A lower bound from overlapping impurity models for an 11-site piece of the triangular lattice in the Hubbard model

The sites, with one orbital each, lie on a triangular grid:

   1       2
 3   4   5
   6       7   8
     9  10  11

The 15 nearest-neighbour bonds are 3–4–5, 7–8, 9–10–11, 1–3, 1–4, 2–5, 3–6, 4–6, 5–7, 6–9, 7–10, 7–11 and 8–11. The Hamiltonian is H = −t Σ hᵢⱼ + U Σ nᵢ↑nᵢ↓, where hᵢⱼ = Σσ (c†ᵢσ cⱼσ + h.c.) hops along a bond. Here t = 1 and U = 3, so energies are in units of t.

We bound E₀, the lowest energy of this finite lattice model with 10 electrons, by writing H as small impurity models plus free electrons.

Bounds are rounded outwards (lower ones down, upper ones up). Gaps and their percentages come from the printed numbers.

The one-electron levels are −2.967, −2.562, −1.313, −0.852, 0, 0.410, 0.769, 1, 1.562, 1.680 and 2.272, so 10 free electrons close a shell below a gap of 0.410. The best determinant found, which breaks spin symmetry with |n↑ − n↓| up to 0.83, gives −8.970 and a Lanczos vector of spin 0 over 213,444 determinants gives E₀ ≤ −9.884. The difference, 0.914, serves as the correlation energy.

Let P be the spin-summed density matrix of free electrons at a temperature τ. For τ = 0.7, the best of seven tried for single sites, the chemical potential is −0.06 and the occupations, each rounded from its full value, are 1.97, 1.95, 1.71, 1.51, 0.96, 0.68, 0.47, 0.36, 0.18, 0.15 and 0.07. In P, site i is tied to just one other orbital, its bath fᵢ ∝ Σ Pᵢⱼcⱼ over j ≠ i. Since 3n↑n↓ = 1.5(n − 1)² + 1.5(n − 1), we take from H, for each site, the two-orbital piece 1.5(nᵢ − 1)² − vΣσ(c†ᵢσfᵢσ + h.c.) + a(nᵢ − 1) + b(Σσ f†ᵢσfᵢσ − 1), with fᵢ normalized. What remains has no interaction, and the lowest energies of all the parts add up to a lower bound, although the fᵢ overlap. A piece's lowest energy is taken over all electron numbers. Below, fᵢ is row i of 100P, rounded and without its smallest entries, for the first of the equivalent sites; v, a and b are tuned; and the slack is the piece's mean in the symmetry-averaged trial state less its bound.

sites | fᵢ ∝ | v | a | b | energy ≥ | slack
1, 8 | 45c₃ + 41c₄ − 9c₉ − 5c₂ − 5c₆ − 3c₅ | 0.38 | 0.16 | −0.26 | −0.3327 | 0.146
2 | 52c₅ − 5c₁ − 5c₃ − 5c₈ − 5c₁₁ − 3c₆ − 3c₁₀ | 0.23 | 0.04 | −0.09 | −0.1306 | 0.110
3, 11 | 45c₁ + 43c₄ + 40c₆ − 6c₅ − 5c₂ − 3c₇ − 3c₁₀ | 0.6 | 0.19 | −0.59 | −0.7383 | 0.118
4, 7 | 43c₃ + 41c₁ + 39c₅ + 37c₆ − 6c₁₀ + 3c₇ − 3c₁₁ | 0.59 | 0.37 | −0.31 | −0.6999 | 0.161
5 | 52c₂ + 39c₄ + 39c₇ − 7c₉ − 6c₃ − 6c₁₁ − 3c₁ − 3c₈ | 0.82 | 0.07 | −0.04 | −1.0548 | 0.144
6, 10 | 48c₉ + 40c₃ + 37c₄ − 6c₇ − 5c₁ − 3c₂ − 3c₁₁ | 0.51 | −0.03 | −0.34 | −0.5259 | 0.175
9 | 48c₆ + 48c₁₀ − 9c₁ − 9c₈ − 7c₅ | 0.54 | 0.1 | −0.08 | −0.5683 | 0.092

The 11 pieces add up to at least −6.3473. H's one-body matrix less theirs has eigenvalues e = −0.804, −0.311, −0.082, 0.008, 0.009, 0.017, 0.107, 0.151, 0.528, 0.805 and 1.192, and the remainder is Σ e(n − 1) over those orbitals, plus (U/2)(10 − 11) = −1.5. With 10 electrons Σ e(n − 1) is at least −3.980, so E₀ ≥ −1.5 − 3.98 − 6.3473 = −11.8273. The 11 pieces' slacks add up to 1.546, which is 80% of the 1.9433 between this and the upper bound. The pieces take so much hopping that the gap at the Fermi level shrinks from 0.410 to 0.008 in the remainder.

With P unrounded, τ sets how far the baths reach. A piece can also be a bond with its baths (orthogonalized to it and each other), any one-body terms and tuned shares of U. Each bound is found and verified in about 0.2 s for sites and 0.8 s for bonds, and gaps are shares of the correlation energy.

τ | neighbours' share of Σ Pᵢⱼ², i ≠ j | E₀ ≥ from 11 sites | gap | E₀ ≥ from 15 bonds | gap
0.1 | 84% | −11.801 | 210% | −10.740 | 94%
0.2 | 89% | −11.760 | 205% | −10.802 | 100%
0.3 | 92% | −11.803 | 210% | −10.821 | 103%
0.5 | 96% | −11.763 | 206% | −10.773 | 97%
0.7 | 98% | −11.714 | 200% | −10.722 | 92%
1 | 99% | −11.731 | 202% | −10.688 | 88%
2 | 99.9% | −11.901 | 221% | −10.741 | 94%

At τ = 1, the 22 connected triples with their baths (up to six orbitals, 38 s) give E₀ ≥ −10.332, a gap of 49%. Without baths, the bounds and gaps are −15.173 (579%) for sites, −13.828 (432%) for bonds, −12.314 (266%) for triples and −11.055 (128%) for connected sets of four. At best, −10.332 ≤ E₀ ≤ −9.884. At other U, the best of those temperatures give:

U | best determinant | E₀ ≤ | τ | E₀ ≥ from sites | gap | τ | E₀ ≥ from bonds | gap
0.5 | −14.1941 | −14.2353 | 0.1 | −14.3573 | 296% | 0.1 | −14.2851 | 121%
1 | −13.008 | −13.173 | 0.1 | −13.517 | 208% | 0.1 | −13.321 | 90%
2 | −10.754 | −11.319 | 0.1 | −12.430 | 197% | 0.1 | −11.803 | 86%
4 | −7.574 | −8.818 | 1 | −11.050 | 179% | 1 | −9.768 | 76%
8 | −4.772 | −6.358 | 2 | −9.499 | 198% | 2 | −7.784 | 90%